A Delsarte–Yudin test of the harmonic frame {0, 1, 2, 3, 4, 7} modulo 10 as a ground state of exp(−r²) on ℂP⁵

N = 10 pure states of a system with 6 levels act as classical particles. Unit vectors x and y have the distance r = √(1 − |⟨x,y⟩|²). The energy E sums exp(−r²) over all 45 pairs, and E₀ is its minimum. The candidate is the states with amplitudes ω^(ja)/√6, where ω = exp(2πi/10), a runs over 0, 1, 2, 3, 4, 7, and j = 0, …, 9.

Bounds are rounded outwards (lower ones down, upper ones up). Unlike other decimals, differences from a bound (also as percentages) use its printed value, and shares of the slack are rounded so that they add up.

Among the a, the differences 1, 2, …, 5 modulo 10 occur 4, 3, 4, 3, 2 times. So |Σ ω^(ja)|² = 5, 1, 5, 1, 0 for j = 1, …, 5, and dividing by 36 gives the squared overlaps.

With t = |⟨x,y⟩|², a pair has f(t) = exp(t − 1). The zonal polynomials of ℂP⁵ are P₁ = (6t − 1)/5, P₂ = (28t² − 14t + 1)/15, P₃ = (120t³ − 108t² + 24t − 1)/35, P₄ = (495t⁴ − 660t³ + 270t² − 36t + 1)/70, … Decimals are calculated from unrounded values, and then rounded.
t | partners n | f | P₁ | P₂ | P₃ | P₄
0 | 1 | 0.3678794 | −1/5 | 1/15 | −1/35 | 1/70
1/36 | 4 | 0.3782416 | −1/6 | 41/972 | −23/1944 | 1037/373248
5/36 | 4 | 0.4226922 | −1/30 | −131/4860 | 1111/68040 | −0.0053676
So E/N = ½ Σ n f = 1.785807. The candidate's structure factors S_k = 1 + Σ n P_k are S₁ = 0, S₂ = 274/243, S₃ = 187/189, S₄ = 327875/326592, so it's a 1-design. Any configuration's S_k are sums of squares, and for h = Σ c_k P_k,
2E/N = 10c₀ − h(1) + Σ n (f − h) + Σ_(k≥1) c_k S_k.
A bound needs h ≤ f and c₁, c₂, … ≥ 0.

Interpolating f at its own 0, 1/36, 1/36, 5/36, 5/36 gives Newton coefficients 0.3678794, 0.3730365, 0.1873818, 0.0643858, 0.01638993, and h = 0.4391748 + 0.3977803 P₁ + 0.1337951 P₂ + 0.02422353 P₃ + 0.002317768 P₄. It proves E₀/N ≥ 1.69722, and misses the candidate by (c₂S₂ + c₃S₃ + c₄S₄)/2 ≈ 0.0886.

With S₁ = 0 the 9 partners have the mean t = 2/27, so Jensen's inequality suggests a tangent there. At t = 2/27, f = 0.3961644 and f′ = 0.3961644, so the tangent is h = 0.4328463 + 0.330137 P₁. The slack f − h = (t − 2/27)² f⁽²⁾(ξ)/2 is nonnegative, like every derivative of f. Hence E₀/N ≥ (10c₀ − h(1))/2 ≈ (10 × 0.4328463 − 0.7629833)/2, and
1.78273 ≤ E₀/N ≤ 1.78581.

These bounds differ by 0.00308, which is 1.6% of the 0.191 saved over random positions. Of the slack, 17.3% comes from t = 0, 27.3% from t = 1/36 and 55.4% from t = 5/36. The candidate is not a ground state: numerical descent reaches a verified E/N ≤ 1.78275, which is below the candidate's E/N by 0.00306, or 99% of the gap. So 1.78273 ≤ E₀/N ≤ 1.78275.